Weighted clusters for the spin-1/2 Heisenberg model in a field on the pendant-spin trellis lattice, J = (1, 1, 1, 1), h = 0.5

Spins 1/2 sit on the infinite trellis lattice with one extra site hanging from every site. Its 2D cell has four sites (A1, A2, B1, B2), and A1(1,0) is A1 shifted by (1,0) cells. Each cell's seven bonds form four symmetry classes:
class 1, J₁ = 1: A1–A1(1,0), A2–A2(1,0) (making chains)
class 2, J₂ = 1: A1–A2, A1–A2(1,0) (making chains)
class 3, J₃ = 1: A1–A2(0,1) (making dimers)
class 4, J₄ = 1: A1–B2, A2–B1 (to the pendant sites, making dimers)
H = Σ J Sᵢ·Sⱼ − h Σ Sᶻᵢ counts each bond once, with h = 0.5 and ħ = 1. Bound the ground-state energy per site, e.

Bounds are rounded outwards (lower ones down, upper ones up). Unless stated otherwise, gaps and percentages come from the printed numbers.

Let c₁, c₂, c₃, c₄ be the means of ⟨S·S⟩ over each class and m(A), m(B) those of ⟨Sᶻ⟩ over each letter's sites. Then e = 0.5 c₁ + 0.5 c₂ + 0.25 c₃ + 0.5 c₄ − 0.25 m(A) − 0.25 m(B). Let each bond take the field (1/12)|J| from an A site and 0.5 |J| from a B site. One bond splits by its total Sᶻ, with levels −0.75, 0.25, 1/6, 1/3 in classes 1, 2 and 3; −19/24, 7/24, −1/24, 13/24 in class 4. Term by term, e ≥ −(5/4) × 0.75 − (1/2) × 19/24 > −1.3334.

Any state bounds e from above. These repeat a unit along the given cell vectors, perhaps with commuting or disjoint gates on top, so that interval arithmetic can evaluate them on the infinite lattice.
optimized unit | repeated by | e ≤
20 unentangled spins | (3,−1) (2,1) | −0.3796
20 spins with 35 commuting gates exp(−iθSᶻSᶻ), one a bond, in local axes | (3,−1) (2,1) | −0.4766
one 16-site cluster | (2,0) (1,−2) | −0.4654
one 16-site cluster joined by two 4-site gates | (3,−1) (1,1) | −0.4802

For Anderson's cluster bound, spread one cell's total couplings, 2 for c₁, 2 for c₂, 1 for c₃, 2 for c₄, −1 for m(A) and −1 for m(B), over the matching terms in a cluster, to make an operator W. Averaged over its symmetry copies, ⟨W⟩ = 4e in the ground state, so e ≥ λ/4 for its lowest eigenvalue λ. The weights can be tuned, and other terms added with weights that cancel over equivalent places, since neither changes that average. These are five of 38 clusters tried with tuned weights, each the best trade-off of bound and simplicity in its size range, except IV, picked as a weaker contrast:
I, A1 with its six neighbours: A1, A2(0,1), B2, A2, A2(1,0), A1(1,0), A1(−1,0)
II, A1 with its six neighbours and two further sites: A1, A2(0,1), B2, A2, A2(1,0), A1(1,0), A1(−1,0), B2(1,0), B2(−1,0)
III, a class-3 bond with its ten neighbours: A1, A2(0,1), B2, B1(0,1), A1(1,0), A1(−1,0), A2(1,1), A2(−1,1), A2, A1(0,1), A2(1,0), A1(−1,1)
IV, a square with six of its 14 neighbours and two further sites: A1, A1(1,0), A2(1,1), A2(0,1), A1(0,1), A2(1,0), B1(1,0), B2(0,1), A2, A1(1,1), A1(−1,1), A2(2,0)
V, A1 with its six neighbours and seven further sites: A1, A2(0,1), B2, B1(0,1), A2, A2(1,0), A1(1,0), A1(−1,0), A2(1,1), A2(−1,1), A1(0,1), A1(−1,1), B1, B1(1,0)

The table has certified lower bounds on e, with the number of free weights in brackets. The gap is from a row's best bound to the best trial state's energy, relative to that energy's magnitude, 0.4802.
cluster | sites | bonds by class | equal weights | tuned weights | added pair terms | added three-site terms | gap | seconds
I | 7 | 3+4+1+1 | −0.7286 | −0.5518 (5) | −0.5486 (9) | −0.5481 (17) | 14% | 0.3
II | 9 | 3+4+1+3 | −0.6752 | −0.5467 (7) | −0.5395 (17) | −0.5360 (42) | 12% | 1
III | 12 | 6+8+3+2 | −0.6842 | −0.5396 (5) | −0.5343 (13) | −0.5333 (38) | 11% | 7
IV | 12 | 6+8+2+2 | −0.7363 | −0.6434 (4) | −0.6391 (12) | −0.6389 (37) | 33% | 5
V | 14 | 6+8+3+4 | −0.6341 | −0.5382 (16) | −0.5313 (66) | not run | 11% | 49
On V, tuned weights close 62% of the gap from −0.6341 and added pair terms 4.5%. The 9 sites of II beat the 12 of IV by 0.1029.

Number the sites of III from 1 to 12. Each row's terms share its weight evenly.
for | terms | equal weight | mean in a ground state of that W | tuned weight
c₁ | 1–5, 1–6, 2–7, 2–8 | 4/3 | −0.102 | 1.96
c₁ | 9–11, 10–12 | 2/3 | −0.665 | 0.04
c₂ | 1–9, 1–11, 2–10, 2–12 | 1 | −0.002 | 1.34
c₂ | 5–11, 6–9, 7–10, 8–12 | 1 | −0.198 | 0.66
c₃ | 1–2 | 1/3 | −0.060 | 0.99
c₃ | 5–7, 6–8 | 2/3 | −0.646 | 0.01
c₄ | 1–3, 2–4 | 2 | −0.690 | 2
m(A) | 1, 2 | −0.2 | −0.145 | −1.04
m(A) | 5, 6, 7, 8 | −0.4 | −0.004 | 0.04
m(A) | 9, 10, 11, 12 | −0.4 | −0.001 | 0
m(B) | 3, 4 | −1 | 0.156 | −1
Equal weights let c₁ be −0.665 on 9–11 but −0.102 on the equivalent 1–5. Tuning gives these two terms the weights 0.020 and 0.49, and both means become −0.283 in a mixture of the tuned W's lowest states. For total Sᶻ = −1, 0, 1, 2, 3, W's lowest levels are −2.1385, −2.1580, −2.1590, −2.1335, −2.0717, and no other sector goes below the least of them. With these rounded weights, interval Cholesky factorization proves W ≥ −2.1590, so e ≥ −0.5398. The table's −0.5396 comes from a separate certificate, with the weights tuned to seven decimals.

That optimum still tells apart operators that the lattice makes equivalent. Added terms equalize the sets (a), (b) and (c) in turn, each the best of up to four tried, using three of the eight further free weights.
set | added terms | mean just before its turn | weight
(a) | SˣSˣ + SʸSʸ on 1–10, 1–12, 2–9, 2–11 | 0.073 | 0.27
(a) | SˣSˣ + SʸSʸ on 5–10, 6–12, 7–11, 8–9 | −0.039 | −0.27
(b) | Sᶻ₁Sᶻ₁₀, Sᶻ₂Sᶻ₁₁, Sᶻ₂Sᶻ₉, Sᶻ₁Sᶻ₁₂ | 0.026 | 0.27
(b) | Sᶻ₆Sᶻ₁₂, Sᶻ₈Sᶻ₉, Sᶻ₅Sᶻ₁₀, Sᶻ₇Sᶻ₁₁ | −0.030 | −0.27
(c) | SˣSˣ + SʸSʸ on 1–9, 1–11, 2–10, 2–12 | −0.066 | −0.19
(c) | SˣSˣ + SʸSʸ on 5–11, 6–9, 7–10, 8–12 | −0.043 | 0.19
The eleven earlier weights are now 1.94, 0.06, 1.66, 0.34, 1.02, −0.02, 2, −1.03, 0.05, −0.02, −1. With this rounding, W ≥ −2.1397, so e ≥ −0.5350, a gain of 0.0048. With unrounded weights, the three steps bring 55%, 34% and 11% of the gain. The table's −0.5343 comes from a separate certificate, with all 13 free weights tuned to seven decimals.

The best lower bound is the table's entry for V with added pair terms, whose certificate isn't printed. So −0.5313 ≤ e ≤ −0.4802, which is 0.1006 to 0.1517 below the unentangled state's −0.3796. Diagonalizing 16 sites with periods (3,−1) (1,1) gives an uncertified −0.4961.
uncertified mean | optimum of cluster V | best trial state | difference × coefficient in e
c₁ | −0.3020 | −0.2638 | 0.0191
c₂ | −0.0837 | −0.0397 | 0.0220
c₃ | −0.3129 | −0.2877 | 0.0063
c₄ | −0.3951 | −0.3886 | 0.0033
m(A) | 0.0073 | 0.0068 | 0.0001
m(B) | 0.2432 | 0.2423 | 0.0002
The last column adds up to 0.0510, which differs from cluster V's gap of 0.0511 owing to rounding.

Retuning cluster III, without added terms, at other values of h gives these bounds, beside some of its uncertified means:
h | e ≥ | m(A) | m(B)
0.1 | −0.5164 | −0.004 | 0.03
0.3 | −0.5225 | 0.001 | 0.10
0.7 | −0.5718 | 0.02 | 0.35
0.9 | −0.6122 | 0.03 | 0.40
1.3 | −0.7054 | 0.05 | 0.45
Used as a trial state at another h, the original ground state has energy e + (−0.5 m(A) − 0.5 m(B))(h − 0.5), which can't be below that row's bound. Since e ≤ −0.4802, h = 1.3 gives 0.5 m(A) + 0.5 m(B) ≤ (−0.7054 + 0.4802)/(−0.8) ≤ 0.282 and h = 0.1 gives 0.5 m(A) + 0.5 m(B) ≥ (−0.5164 + 0.4802)/0.4 ≥ −0.091.